The second G° level of three bosons on a centre of charge 18, by projecting the repulsion

Three identical spinless bosons of unit mass and charge −1 move around a fixed charge Z = 18. In the continuum and in atomic units, H = Σᵢ(pᵢ²/2 − 18/rᵢ) + Σᵢ<ⱼ 1/rᵢⱼ. The sector G° has L = 4 and odd parity, with multiplets at E₁ ≤ E₂ ≤ …. Enclose E₂.

Bounds and ranges are rounded outwards (lower ends down, upper ends up), with levels without repulsion and the blocks' levels rounded down. The shares kept and each step's gap come from the printed numbers.

Without repulsion the orbitals lie at −162/n², and G° begins with 1s2p5g at −208.98; 1s2p6g at −207; 1s2p7g at −205.807. So E₂ ≥ −207. As Z → ∞ the second level becomes 1s2p6g. The hydrogenic Slater integrals of 1s2p6g, in units of Z, are F⁰ = 59/243, G¹ = 112/2187 for 1s2p; F⁰ = 0.02778, G⁴ = 1.071×10⁻⁷ for 1s6g; F⁰ = 0.02777, F² = 0.001510, G³ = 1.174×10⁻⁴, G⁵ = 8.265×10⁻⁵ for 2p6g.

For a projector P on pair functions, Cauchy–Schwarz gives 1/r₁₂ ≥ P(P r₁₂ P)⁻¹P (Bazley). With a single function this replaces ⟨1/r₁₂⟩ by 1/⟨r₁₂⟩. At Z = 18 the three pairs of 1s2p6g G° are:
pair | number | ⟨1/r₁₂⟩ | ⟨r₁₂⟩ | share kept
1s2p P° | 1 | F⁰ + G¹/3 = 4.678 | 0.2838 | 75%
1s6g G | 1 | F⁰ + G⁴/9 = 0.5000 | 2.446 | 82%
2p6g G° | 1 | F⁰ − F²/5 − G³/21 + G⁵/33 = 0.4944 | 2.463 | 82%
Summed over pairs, that keeps 4.34 of a repulsion of 5.67.

Let P cover all pairs from 1s, 2p, 5g–6g, so that a boson outside this set feels no repulsion. Lower all omitted orbitals of each l to the first of them, written for instance ≥7g (Fox). This comparison Hamiltonian splits into blocks. The inner block, with all three in the set, has seven states, starting at −204.133 and −202.588. The others have infinitely degenerate levels. Here are the lowest few, one for each symmetry of the core, which is named by its largest component:
1s2p P° + ≥7g: −198.977 − 162/49 ≥ −202.284
1s + ≥3d, ≥4f: −162.000 − 162/9 − 162/16 ≥ −190.125
1s5g G + ≥3p: −167.803 − 162/9 ≥ −185.803
No such block undercuts −202.588, so E₂ ≥ −202.588.

Next we add hydrogenic shells or compact orbitals r^(l+j) exp(−14.4r), j = 0, 1, …, whose one-boson levels are also replaced by lower bounds. Compact (1,1) means one s and one p in all. At each step E₂ lies above the lesser of the two block columns, and below full CI in the same orbitals, all verified in interval arithmetic. Gaps are relative to 5.467, the best CI energy's rise above −207, and times leave out the integrals and the other moves.
step | added | states | inner block's second level | lowest other block | CI | gap | seconds | other moves tried, and their gaps
1 | 1s, 2p, 5g–6g | 7 | −202.588 | P° + ≥7g at −202.284 | −201.262 | 24% | 0.04 | –
2 | compact (1,1) | 18 | −201.962 | P° + ≥7g at −201.657 | −201.368 | 11% | 0.01 | 3p, 7g: 18%
3 | compact (2,2,1) | 54 | −201.760 | P° + ≥7g at −201.455 | −201.409 | 6.4% | 0.02 | 3p, 7g: 7.6%
4 | 3p, 7g | 124 | −201.734 | P° + ≥8g at −200.675 | −201.516 | 4.0% | 0.03 | compact (3,3,2,1): 5.3%
5 | compact (3,3,2,1) | 349 | −201.684 | P° + ≥8g at −200.625 | −201.518 | 3.0% | 0.1 | 4p, 8g: 3.7%
6 | compact (5,4,3,2) | 764 | −201.655 | P° + ≥8g at −200.596 | −201.519 | 2.5% | 0.09 | 4p, 8g: 2.8%
7 | compact (7,6,5,4,3) | 3852 | −201.615 | P° + ≥8g at −200.566 | −201.522 | 1.7% | 0.3 | 4p, 8g: 2.2%
8 | 4p, 8g | 4846 | −201.609 | P° + ≥9g at −200.034 | −201.529 | 1.5% | 0.3 | –
9 | 5p, 9g | 5990 | −201.606 | P° + ≥10g at −199.654 | −201.532 | 1.4% | 0.4 | –
10 | 6p, 10g | 7293 | −201.604 | P° + ≥11g at −199.373 | −201.533 | 1.3% | 0.6 | –
Thus −201.604 ≤ E₂ ≤ −201.533, from step 10.

These diagnostics are uncertified, and use unrounded values. The last CI state's repulsion of 5.26 comes mainly from the pair symmetries below. The fourth column is the share that the projection misses in each step's own CI state. The last is how far the second inner level, whichever state that then is, falls if this symmetry's repulsion is dropped.
symmetry | pairs | repulsion | missed at steps 1–10 | fall
P° | 1.00 | 4.37 | 25%, 7.1%, 3.8%, 3.7%, 2.6%, 2.0%, 1.3%, 1.3%, 1.3%, 1.3% | 4.47
G | 1.00 | 0.447 | 15%, 15%, 15%, 4.5%, 4.5%, 4.5%, 1.7%, 1.1%, 0.81%, 0.68% | 0.458
G° | 1.00 | 0.442 | 15%, 15%, 15%, 4.7%, 4.7%, 4.7%, 2.3%, 1.6%, 1.4%, 1.2% | 0.450
In all 0.064 is missed, 87% of it in P° pairs, against a last gap of 0.071. Traces aside, the CI state (in brackets, the inner block's) has 1.000 (1.000) s, 1.000 (1.000) p and 1.000 (1.000) g bosons, and in unscreened orbitals it includes 88.6% (90.0%) 1s2p6g, 7.7% (6.6%) 1s2p7g, 2.6% (2.4%) 1s2p5g and 0.45% (0.33%) 1s2p8g.

A core with L = 0 and even parity can't couple with a free boson to G°. The G° continuum starts at the lowest P° level of two bosons, which a separate calculation puts in [−197.979, −197.977]. So E₂ is bound by 3.554 to 3.627. Step 10's other eigenvalues put E₁ in [−203.172, −203.103]. With the inner block's next level in place of its second, the lower bound on E₃ first clears −201.533 at step 3, with −201.455, and reaches −200.661 at step 10, which proves E₃ − E₂ ≥ 0.872.

Beyond first order, Δ = E₂ + (23/36)Z² − 0.31511Z lies in [−0.276, −0.204]. Projection and CI at other charges give:
Z = 6 (1s, 2p–3p, 5g–9g + 25 compact): E₂ in [−21.328, −21.315], Δ in [−0.219, −0.205]
Z = 10 (1s, 2p–4p, 5g–9g + 25 compact): E₂ in [−60.975, −60.944], Δ in [−0.238, −0.206]